Checking a proposed bound for six Majorana fermions with nine couplings

The γᵢ are Hermitian, with γᵢγⱼ + γⱼγᵢ = 2δᵢⱼ, and act on 8 states, of both fermion parities. A string is a Hermitian product such as iγ₁γ₂, and squares to 1. A bound on the lowest eigenvalue E₀ is claimed by adding the numbered lines. Is the proof sound, and is the claim true?
  (a) H = 2iγ₁γ₂ − 2iγ₃γ₄ + 3γ₁γ₂γ₃γ₄ + 2γ₁γ₂γ₃γ₅ − 2γ₁γ₂γ₃γ₆ − 3γ₁γ₂γ₅γ₆ − γ₁γ₃γ₅γ₆ − 3γ₂γ₃γ₄γ₅ + 2γ₂γ₃γ₅γ₆
    (1) 2iγ₁γ₂ − 2iγ₃γ₄ + 3γ₁γ₂γ₃γ₄ ≥ −3, as the strings commute, and their product keeps the three terms from all being negative
    (2) 2γ₁γ₂γ₃γ₅ − 2γ₁γ₂γ₃γ₆ − 3γ₁γ₂γ₅γ₆ − γ₁γ₃γ₅γ₆ + 2γ₂γ₃γ₅γ₆ ≥ −√22, as these anticommute
    (3) −3γ₂γ₃γ₄γ₅ ≥ −3
    Claim: E₀ ≥ −6 − √22
  (b) H = iγ₁γ₂ + iγ₃γ₄ + γ₁γ₂γ₃γ₄ − γ₁γ₂γ₃γ₅ − γ₁γ₂γ₃γ₆ − γ₁γ₂γ₅γ₆ − γ₁γ₃γ₅γ₆ − γ₂γ₃γ₄γ₅ − γ₂γ₃γ₅γ₆
    (1) iγ₁γ₂ + iγ₃γ₄ + γ₁γ₂γ₃γ₄ ≥ −1, as one term is frustrated
    (2) −γ₁γ₂γ₃γ₅ − γ₁γ₂γ₃γ₆ − γ₁γ₂γ₅γ₆ − γ₁γ₃γ₅γ₆ − γ₂γ₃γ₅γ₆ ≥ −√5, as these anticommute
    (3) −γ₂γ₃γ₄γ₅ ≥ −1
    Claim: E₀ ≥ −2 − √5
  (c) H = 3iγ₁γ₂ + 2iγ₃γ₄ − 3γ₁γ₂γ₃γ₄ − 4γ₁γ₂γ₃γ₅ + 3γ₁γ₂γ₃γ₆ + 2γ₁γ₂γ₅γ₆ + 2γ₁γ₃γ₅γ₆ + γ₂γ₃γ₄γ₅ − 4γ₂γ₃γ₅γ₆
    (1) 3iγ₁γ₂ + 2iγ₃γ₄ − 3γ₁γ₂γ₃γ₄ ≥ −4, as one term is frustrated
    (2) −4γ₁γ₂γ₃γ₅ + 3γ₁γ₂γ₃γ₆ + 2γ₁γ₂γ₅γ₆ + 2γ₁γ₃γ₅γ₆ − 4γ₂γ₃γ₅γ₆ ≥ −7, as these anticommute
    (3) γ₂γ₃γ₄γ₅ ≥ −1
    Claim: E₀ ≥ −12

Proved bounds are rounded outwards (lower ones down, upper ones up). Percentages come from the rounded numbers as printed.

(a) Line by line:
(1) (iγ₁γ₂)(−iγ₃γ₄) = γ₁γ₂γ₃γ₄, so when the first two terms are negative the third is positive. The cheapest term to give up leaves −3.
(2) (2γ₁γ₂γ₃γ₅ − 2γ₁γ₂γ₃γ₆ − 3γ₁γ₂γ₅γ₆ − γ₁γ₃γ₅γ₆ + 2γ₂γ₃γ₅γ₆)² = 22, so the minimum is −√22.
(3) (−3γ₂γ₃γ₄γ₅)² = 9, so the minimum is −3.
The left sides add up to H. So the proof is sound, and E₀ ≥ −6 − √22 ≥ −10.6905.

For an upper bound, start from the state with iγ₃γ₄ = iγ₁γ₆ = 1, iγ₂γ₅ = −1. With c = cos θ and s = sin θ, U = exp(iθG/2) has U†PU = cP + i·sPG if P anticommutes with G. Apply U in turn for
  G = iγ₃γ₅, c₁ = 12/13, s₁ = −5/13
  G = iγ₄γ₆, c₂ = 12/13, s₂ = 5/13
  G = iγ₁γ₄, c₃ = 40/41, s₃ = 9/41
  G = γ₁γ₃γ₄γ₅, c₄ = 24/25, s₄ = 7/25
Only products of the fixed strings have nonzero means in the starting state, so ⟨iγ₁γ₂⟩ = c₂c₃s₄ = 672/2665, ⟨iγ₃γ₄⟩ = ⟨γ₁γ₂γ₅γ₆⟩ = c₁c₂c₃ = 5760/6929, ⟨γ₁γ₂γ₃γ₄⟩ = s₁s₂c₄ − c₁s₄ = −1692/4225, ⟨γ₁γ₂γ₃γ₅⟩ = −c₂s₃c₄ = −2592/13325, ⟨γ₁γ₂γ₃γ₆⟩ = −s₁c₂c₃ = 2400/6929, ⟨γ₁γ₃γ₅γ₆⟩ = c₂s₃s₄ = 756/13325, ⟨γ₂γ₃γ₄γ₅⟩ = c₂c₃c₄ = 2304/2665, ⟨γ₂γ₃γ₅γ₆⟩ = −s₂ = −5/13. This gives ⟨H⟩ = 2·(672/2665) − 2·(5760/6929) + 3·(−1692/4225) + 2·(−2592/13325) − 2·(2400/6929) − 3·(5760/6929) − 756/13325 − 3·(2304/2665) + 2·(−5/13) ≤ −9.3549.

Hence −10.6905 ≤ E₀ ≤ −9.3549, a gap of 14% of the trial energy's depth below the spectrum's mean (at 0). Numerically (uncertified) E₀ ≈ −9.5150, so the lower bound has 88% of the slack.

(b) Line by line:
(1) (iγ₁γ₂)(iγ₃γ₄) = −γ₁γ₂γ₃γ₄, so when the first two terms are negative the third is negative too. The least value is −3, not −1.
(2) (−γ₁γ₂γ₃γ₅ − γ₁γ₂γ₃γ₆ − γ₁γ₂γ₅γ₆ − γ₁γ₃γ₅γ₆ − γ₂γ₃γ₅γ₆)² = 5, so the minimum is −√5.
(3) (−γ₂γ₃γ₄γ₅)² = 1, so the minimum is −1.
The left sides add up to H. With line (1) corrected, the argument proves only E₀ ≥ −3 − √5 − 1 = −4 − √5 ≥ −6.2361, against the claimed −2 − √5 ≈ −4.2361.

For an upper bound, start from the state with iγ₁γ₂ = iγ₃γ₄ = −1, iγ₅γ₆ = 1. Apply U in turn for
  G = γ₁γ₃γ₄γ₅, c₁ = 15/17, s₁ = 8/17
  G = iγ₃γ₅, c₂ = 24/25, s₂ = −7/25
  G = γ₁γ₄γ₅γ₆, c₃ = 24/25, s₃ = −7/25
  G = γ₁γ₂γ₄γ₅, c₄ = 24/25, s₄ = −7/25
Then ⟨iγ₁γ₂⟩ = −c₁c₃ = −72/85, ⟨iγ₃γ₄⟩ = −c₂c₃c₄ = −13824/15625, ⟨γ₁γ₂γ₃γ₄⟩ = −c₁c₂c₄ + s₁c₂s₃s₄ = −206592/265625, ⟨γ₁γ₂γ₃γ₅⟩ = −c₂c₃s₄ = 4032/15625, ⟨γ₁γ₂γ₃γ₆⟩ = −s₂ = 7/25, ⟨γ₁γ₂γ₅γ₆⟩ = c₂c₃c₄ = 13824/15625, ⟨γ₁γ₃γ₅γ₆⟩ = −c₂s₃ = 168/625, ⟨γ₂γ₃γ₄γ₅⟩ = s₁c₄ + c₁s₃s₄ = 1107/2125, ⟨γ₂γ₃γ₅γ₆⟩ = 0. This gives ⟨H⟩ = −72/85 − 13824/15625 − 206592/265625 − 4032/15625 − 7/25 − 13824/15625 − 168/625 − 1107/2125 ≤ −4.7220. That is below the claimed bound, so the claim is false.

Hence −6.2361 ≤ E₀ ≤ −4.7220, a gap of 32% of the trial energy's depth below the spectrum's mean (at 0). Numerically E₀ ≈ −4.8357, so the lower bound has 92% of the slack.

(c) Line by line:
(1) (iγ₁γ₂)(iγ₃γ₄) = −γ₁γ₂γ₃γ₄, so when the first two terms are negative the third is positive. The cheapest term to give up leaves −4.
(2) (−4γ₁γ₂γ₃γ₅ + 3γ₁γ₂γ₃γ₆ + 2γ₁γ₂γ₅γ₆ + 2γ₁γ₃γ₅γ₆ − 4γ₂γ₃γ₅γ₆)² = 49, so the minimum is −7.
(3) (γ₂γ₃γ₄γ₅)² = 1, so the minimum is −1.
The left sides add up to H. So the proof is sound, and E₀ ≥ −12.

For an upper bound, start from the uniform mixture with γ₁γ₂γ₃γ₄ = γ₂γ₃γ₅γ₆ = 1. Apply U in turn for
  G = iγ₁γ₆, c₁ = 15/17, s₁ = 8/17
  G = iγ₁γ₅, c₂ = 15/17, s₂ = 8/17
  G = iγ₁γ₃, c₃ = 12/13, s₃ = −5/13
  G = iγ₁γ₂, c₄ = 12/13, s₄ = 5/13
Then ⟨iγ₁γ₂⟩ = ⟨iγ₃γ₄⟩ = 0, ⟨γ₁γ₂γ₃γ₄⟩ = c₁c₂ = 225/289, ⟨γ₁γ₂γ₃γ₅⟩ = s₁ = 8/17, ⟨γ₁γ₂γ₃γ₆⟩ = −c₁s₂ = −120/289, ⟨γ₁γ₂γ₅γ₆⟩ = c₁c₂s₃ = −1125/3757, ⟨γ₁γ₃γ₅γ₆⟩ = −c₁c₂c₃s₄ = −13500/48841, ⟨γ₂γ₃γ₄γ₅⟩ = −c₁s₂c₃c₄ = −17280/48841, ⟨γ₂γ₃γ₅γ₆⟩ = c₁c₂c₃c₄ = 32400/48841. This gives ⟨H⟩ = −3·(225/289) − 4·(8/17) + 3·(−120/289) + 2·(−1125/3757) + 2·(−13500/48841) − 17280/48841 − 4·(32400/48841) ≤ −9.6226.

Hence −12 ≤ E₀ ≤ −9.6226, a gap of 25% of the trial energy's depth below the spectrum's mean (at 0). Numerically E₀ ≈ −10.6658, so the lower bound has 56% of the slack.